Bottom of the lowest band, from local energies, in a hexagonal lattice with space group P6̄2c

A particle in the infinite continuum has H = −∇² + V, where

V = 0.2 C₁ + 0.2 C₂ − 0.1 C₃
C₁ = cos x + cos y + cos(x − y)
C₂ = [sin x − sin y − sin(x − y)] sin z
C₃ = sin(2x − y) − sin(x − 2y) − sin(x + y)

The coordinates are the phases bᵢ·r of the cell's reciprocal basis, so ∇² = ∂x² + ∂x∂y + ∂y² + 0.5∂z², with energies in units of ħ²b₁²/2m. Reciprocal vectors G = (h, j, l) have integer entries, and |G|² = h² + hj + j² + 0.5l². Bound the least energy E₀, which is measured from V's mean.

Bounds are rounded outwards (lower ones down, upper ones up). Percentages come from the printed numbers.

Term by term V ≥ −(0.2×3 + 0.2×3 + 0.1×3) = −1.5, and subdividing the cell proves V ≥ v = −0.82. To improve on E₀ ≥ −0.82, write H = (∇ + ∇S)†·(∇ + ∇S) + ε, with S real and periodic. Here ε = V + ∇²S − |∇S|² is the local energy of exp(−S). The first term is nonnegative and annihilates exp(−S), so min ε ≤ E₀ ≤ max ε (Barta).

Build S from C₁, C₂ and C₃. Each symmetrized wave C below has −∇²C = tC, so its coefficient in ∇Cᵢ·∇Cⱼ is that in CᵢCⱼ times (tᵢ + tⱼ − t)/2.

wave | t | size at most
C₁ | 1 | 3
C₂ | 1.5 | 3
C₃ | 3 | 3
C₄ = cos 2z | 2 | 1
C₅ = cos(2x − y) + cos(x − 2y) + cos(x + y) | 3 | 3
C₆ = [cos x + cos y + cos(x − y)] cos 2z | 3 | 3
C₇ = cos 2x + cos 2y + cos(2x − 2y) | 4 | 3
C₈ = [sin 2x − sin 2y − sin(2x − 2y)] sin z | 4.5 | 3
C₉ = [cos(2x − y) + cos(x − 2y) + cos(x + y)] cos 2z | 5 | 3
C₁₀ = [cos 2x + cos 2y + cos(2x − 2y)] cos 2z | 6 | 3
C₁₁ = sin(3x − 2y) + sin(3x − y) − sin(2x − 3y) − sin(2x + y) − sin(x − 3y) − sin(x + 2y) | 7 | 6
C₁₂ = [cos(3x − 2y) − cos(3x − y) − cos(2x − 3y) + cos(2x + y) + cos(x − 3y) − cos(x + 2y)] sin z | 7.5 | 6
C₁₃ = cos 3x + cos 3y + cos(3x − 3y) | 9 | 3
C₁₄ = cos(4x − 2y) + cos(2x − 4y) + cos(2x + 2y) | 12 | 3

C₁² = 3/2 + C₁ + C₅ + (1/2) C₇, so |∇C₁|² = 3/2 + (1/2) C₁ − (1/2) C₅ − (1/2) C₇
C₁C₂ = −C₂ + (1/2) C₈, so ∇C₁·∇C₂ = −(1/2) C₂ − (1/2) C₈
C₁C₃ = (1/2) C₁₁, so ∇C₁·∇C₃ = −(3/4) C₁₁
C₂² = 3/4 − (1/2) C₁ − (3/4) C₄ + (1/2) C₅ + (1/2) C₆ − (1/4) C₇ − (1/2) C₉ + (1/4) C₁₀, so |∇C₂|² = 9/8 − (1/2) C₁ − (3/8) C₄ + (1/8) C₇ + (1/2) C₉ − (3/8) C₁₀
C₂C₃ = (1/2) C₁₂, so ∇C₂·∇C₃ = −(3/4) C₁₂
C₃² = 3/2 − C₅ + C₁₃ − (1/2) C₁₄, so |∇C₃|² = 9/2 − (3/2) C₅ − (3/2) C₁₃ + (3/2) C₁₄

For S = s₁C₁ + s₂C₂ + s₃C₃, ε has mean −1.5 s₁² − 1.125 s₂² − 4.5 s₃², and its terms include C₁ times 0.2 − s₁ − 0.5 s₁² + 0.5 s₂², C₂ times 0.2 − 1.5 s₂ + s₁s₂ and C₃ times −0.1 − 3 s₃.

The coefficients 0.2, 2/15 and −1/30 would make ∇²S cancel V. Tuned for a term-by-term estimate, S = 0.19 C₁ + 0.15 C₂ − 0.033 C₃ gives
ε = −0.084363 + 0.0032 C₁ + 0.0035 C₂ − 0.001 C₃ + 0.0084375 C₄ + 0.0196835 C₅ + 0.0152375 C₇ + 0.0285 C₈ − 0.01125 C₉ + 0.0084375 C₁₀ − 0.009405 C₁₁ − 0.007425 C₁₂ + 0.0016335 C₁₃ − 0.0016335 C₁₄.
The waves add up to at most 0.39165 in size, so E₀ ≥ −0.4761.

Tuned for the true minimum, S = 0.15 C₁ + 0.14 C₂ − 0.028 C₃ gives
ε = −0.059328 + 0.04855 C₁ + 0.011 C₂ − 0.016 C₃ + 0.00735 C₄ + 0.012426 C₅ + 0.0088 C₇ + 0.021 C₈ − 0.0098 C₉ + 0.00735 C₁₀ − 0.0063 C₁₁ − 0.00588 C₁₂ + 0.001176 C₁₃ − 0.001176 C₁₄.
At (0, π, π/2), ε ≈ −0.1378, and subdivision proves −0.1545 ≤ ε ≤ 0.151 everywhere.

Since min ε is concave in S, it can be maximized numerically, and then proved by subdivision. The listed waves join S in order of their terms' sizes in the last ε above. The shortfall is measured from the upper end of −0.08274 ≤ E₀ ≤ −0.08273, which Ritz's method and a Schur complement give in 593 fully symmetric functions (the ground state is positive, so it has that symmetry).

waves in S | rounded coefficients of C₁, C₂, C₃ | E₀ ≥ | relative shortfall | time
C₁, C₂ and C₃ | 0.15, 0.14, −0.027 | −0.1500 | 81% | 0.2 s
+ C₈, C₁₁ | 0.17, 0.13, −0.031 | −0.1323 | 60% | 0.4 s
+ C₅, C₉, C₁₂ | 0.17, 0.15, −0.032 | −0.1063 | 28% | 1.1 s
+ C₄, C₆, C₇, C₁₀, C₁₃, C₁₄ | 0.18, 0.15, −0.032 | −0.0915 | 11% | 0.8 s
+ 14 more from the previous row's ε | 0.18, 0.15, −0.033 | −0.0881 | 6.5% | 1.2 s

The dual of the first row minimizes the energy over densities subject only to the uncertainty relation ⟨−∇²⟩ ≥ (1/4) ⟨C₁⟩²/⟨3/2 + (1/2) C₁ − (1/2) C₅ − (1/2) C₇⟩ and those for other mixtures of C₁, C₂ and C₃. These means are uncertified:

mean of | relaxed density | ground state
C₁ | −0.71 | −0.47
C₂ | −0.58 | −0.29
C₃ | 0.089 | 0.090
−∇² | 0.12 | 0.080

Second-order perturbation theory gives −0.2²×(3/2)/1 − 0.2²×(3/4)/1.5 − 0.1²×(3/2)/3 ≈ −0.08500, which is provably too low, by about 2.7% of |E₀|.